When does the well (1 − r)²/(1 + r)⁵ first bind in the s wave? Pointwise and averaged bounds

Take H = −∇² − g v(r) (ħ = 1, mass ½) in the continuum in three dimensions, with v(r) = (1 − r)²/(1 + r)⁵. Bound states with ℓ = 0 appear at g = g₁, g₂, …. Write the radial function at zero energy as f/r, and bound g₁ by iterating from f₀ = 1. Compare the start 1 − 1/(1 + r), and the case of v multiplied by 1/(1 + r)².

Bounds are rounded outwards (lower ones down, upper ones up), and Temple's parameter ρ is rounded down. Errors and gaps come from the printed numbers.

Let h = Gf be the bounded solution of −h″ = v f with h(0) = 0. G has a positive kernel and eigenvalues 1/gⱼ, so g₁ lies between the extremes of f/Gf for any positive f (Collatz–Wielandt). Put fₙ₊₁ = Gfₙ and y = 1 + r.

v f₀ = 1/y³ − 4/y⁴ + 4/y⁵
f₁ = 1/6 − 1/(2y) + 2/(3y²) − 1/(3y³)
f₀/f₁ has its minimum 1/(1/6) = 6 at r = ∞, and diverges at r = 0.
v f₁ = 1/(6y³) − 7/(6y⁴) + 10/(3y⁵) − 5/y⁶ + 4/y⁷ − 4/(3y⁸)
f₂ = 23/1260 − 1/(12y) + 7/(36y²) − 5/(18y³) + 1/(4y⁴) − 2/(15y⁵) + 2/(63y⁶)
f₁/f₂ has its minimum (1/6)/(23/1260) = 210/23 ≈ 9.1304 at r = ∞, and has its maximum, from the slopes, (1/6)/(1/252) = 42 at r = 0.
v f₂ = 23/(1260y³) − 197/(1260y⁴) + 757/(1260y⁵) − 25/(18y⁶) + 77/(36y⁷) − 101/(45y⁸) + 493/(315y⁹) − 208/(315y¹⁰) + 8/(63y¹¹)
f₃ = 551/317520 − 23/(2520y) + 197/(7560y²) − 757/(15120y³) + 5/(72y⁴) − 77/(1080y⁵) + 101/(1890y⁶) − 493/(17640y⁷) + 26/(2835y⁸) − 4/(2835y⁹)
f₂/f₃ has its minimum (23/1260)/(551/317520) = 5796/551 ≈ 10.519 at r = ∞, and has its maximum, from the slopes, (1/252)/(11/45360) = 180/11 ≈ 16.364 at r = 0. Then f₄ is found in the same way, but not written out.

G is symmetric, so aᵢ₊ⱼ = ∫₀^∞ v fᵢ fⱼ dr depends only on i + j, and each aₖ/aₖ₊₁ is a Rayleigh quotient above g₁.
a₀ = 1/2 − 4/3 + 1 = 1/6 ≈ 0.1666667
a₁ = 1/12 − 7/18 + 5/6 − 1 + 2/3 − 4/21 = 1/252 ≈ 0.003968254, a₀/a₁ = 42
a₂ = 11/45360 ≈ 0.0002425044, a₁/a₂ = 180/11 ≈ 16.36364
a₃ = 673/34054020 ≈ 0.00001976272, a₂/a₃ = 33033/2692 ≈ 12.27080
a₄ = 3071/1787836050 ≈ 1.717719×10⁻⁶, a₃/a₄ = 70665/6142 ≈ 11.50521

Temple's inequality needs a number ρ ≤ g₂. Here Tr G = ∫ r v dr = 1/6 ≈ 0.16667, so g₁ ≤ a₁/a₂ ≤ 16.37 gives g₂ ≥ 1/(1/6 − 1/16.37) ≥ 9.47, which is no use, being below g₁. Likewise Tr G² = 11/1260 ≈ 0.0087302 gives g₂ ≥ 14.1. Likewise Tr G³ = 5/7056 ≈ 0.00070862 gives g₂ ≥ 12.7. With ρ = 12.7, g₁ ≥ (ρaₖ₊₁ − aₖ)/(ρaₖ₊₂ − aₖ₊₁) if the numerator is positive, and k = 2 gives about (8.48211×10⁻⁶)/(2.05231×10⁻⁶). The row for fₙ gives the extremes of fₙ₋₁/fₙ, and then Temple's lower and Rayleigh's upper bound from the unrounded moments up to a₂ₙ, each pair with its relative gap.

iterate | least ratio | greatest | gap/g₁ | Temple | Rayleigh | gap/g₁
f₁ | 6.0 | none | open | none | 16.4 | open
f₂ | 9.1 | 42.0 | 291% | 4.1 | 11.51 | 66%
f₃ | 10.51 | 16.4 | 52% | 11.04 | 11.320 | 2.5%
f₄ | 11.04 | 12.28 | 11% | 11.294 | 11.30991 | 0.14%

A validated node count gives 11.309246 < g₁ < 11.309247, and g₂ ≈ 41.80. Measured from the middle of that interval, the last step divided the least ratio's error by 3.0 and Rayleigh's by 16. Knowing g₂ ≥ 41.7 would raise Temple's bound at f₂ to 11.213, and cut its error from 64% to 0.85%.

Starting instead from f₀ = 1 − 1/(1 + r):
v f₀ = 1/y³ − 5/y⁴ + 8/y⁵ − 4/y⁶
f₁ = 2/15 − 1/(2y) + 5/(6y²) − 2/(3y³) + 1/(5y⁴)
f₀/f₁ has its minimum 1/(2/15) = 15/2 = 7.5 at r = ∞, and has its maximum, from the slopes, 1/(1/30) = 30 at r = 0.
v f₁ = 2/(15y³) − 31/(30y⁴) + 101/(30y⁵) − 6/y⁶ + 31/(5y⁷) − 52/(15y⁸) + 4/(5y⁹)
f₂ = 169/12600 − 1/(15y) + 31/(180y²) − 101/(360y³) + 3/(10y⁴) − 31/(150y⁵) + 26/(315y⁶) − 1/(70y⁷)
f₁/f₂ has its minimum (2/15)/(169/12600) = 1680/169 ≈ 9.9408 at r = ∞, and has its maximum, from the slopes, (1/30)/(1/504) = 84/5 = 16.8 at r = 0.
a₀ = 1/2 − 2 + 13/4 − 12/5 + 2/3 = 1/60 ≈ 0.01666667
a₁ = 1/15 − 7/18 + 11/10 − 281/150 + 61/30 − 29/21 + 8/15 − 4/45 = 2/1575 ≈ 0.001269841, a₀/a₁ = 105/8 = 13.125
a₂ = 193/1782000 ≈ 0.0001083053, a₁/a₂ = 15840/1351 ≈ 11.72465
So a₁/a₂ gives g₁ ≤ 11.73, an error of 3.7% instead of 45%, and f₁/f₂ lies between 9.9 and 16.8, a gap of 61% instead of 291%.

For v multiplied by 1/(1 + r)², from f₀ = 1:
v f₀ = 1/y⁵ − 4/y⁶ + 4/y⁷
f₁ = 1/60 − 1/(12y³) + 1/(5y⁴) − 2/(15y⁵)
f₀/f₁ has its minimum 1/(1/60) = 60 at r = ∞, and diverges at r = 0.
v f₁ = 1/(60y⁵) − 1/(15y⁶) + 1/(15y⁷) − 1/(12y⁸) + 8/(15y⁹) − 19/(15y¹⁰) + 4/(3y¹¹) − 8/(15y¹²)
f₂ = 53/277200 − 1/(720y³) + 1/(300y⁴) − 1/(450y⁵) + 1/(504y⁶) − 1/(105y⁷) + 19/(1080y⁸) − 2/(135y⁹) + 4/(825y¹⁰)
f₁/f₂ has its minimum (1/60)/(53/277200) = 4620/53 ≈ 87.170 at r = ∞, and has its maximum, from the slopes, (7/60)/(677/831600) = 97020/677 ≈ 143.31 at r = 0.
a₀ = 1/4 − 4/5 + 2/3 = 7/60 ≈ 0.1166667
a₁ = 1/240 − 1/75 + 1/90 − 1/84 + 1/15 − 19/135 + 2/15 − 8/165 = 677/831600 ≈ 0.0008140933, a₀/a₁ = 97020/677 ≈ 143.3087
a₂ = 709/92664000 ≈ 7.651299×10⁻⁶, a₁/a₂ = 528060/4963 ≈ 106.3994
a₃ ≈ 7.439682×10⁻⁸, a₂/a₃ ≈ 102.8444
a₄ ≈ 7.277644×10⁻¹⁰, a₃/a₄ ≈ 102.2265
Tr G² = 29/277200 ≈ 0.00010462 and g₁ ≤ a₁/a₂ ≤ 106.4 allow ρ = 247. Temple's quotient at f₂ is about 0.0000107247/(1.05361×10⁻⁷), so the moments give 101.79 ≤ g₁ ≤ 102.23, while f₁/f₂ lies between 87 and 144. These gaps are 0.43% and 56% of the node count's g₁ ≈ 102.1.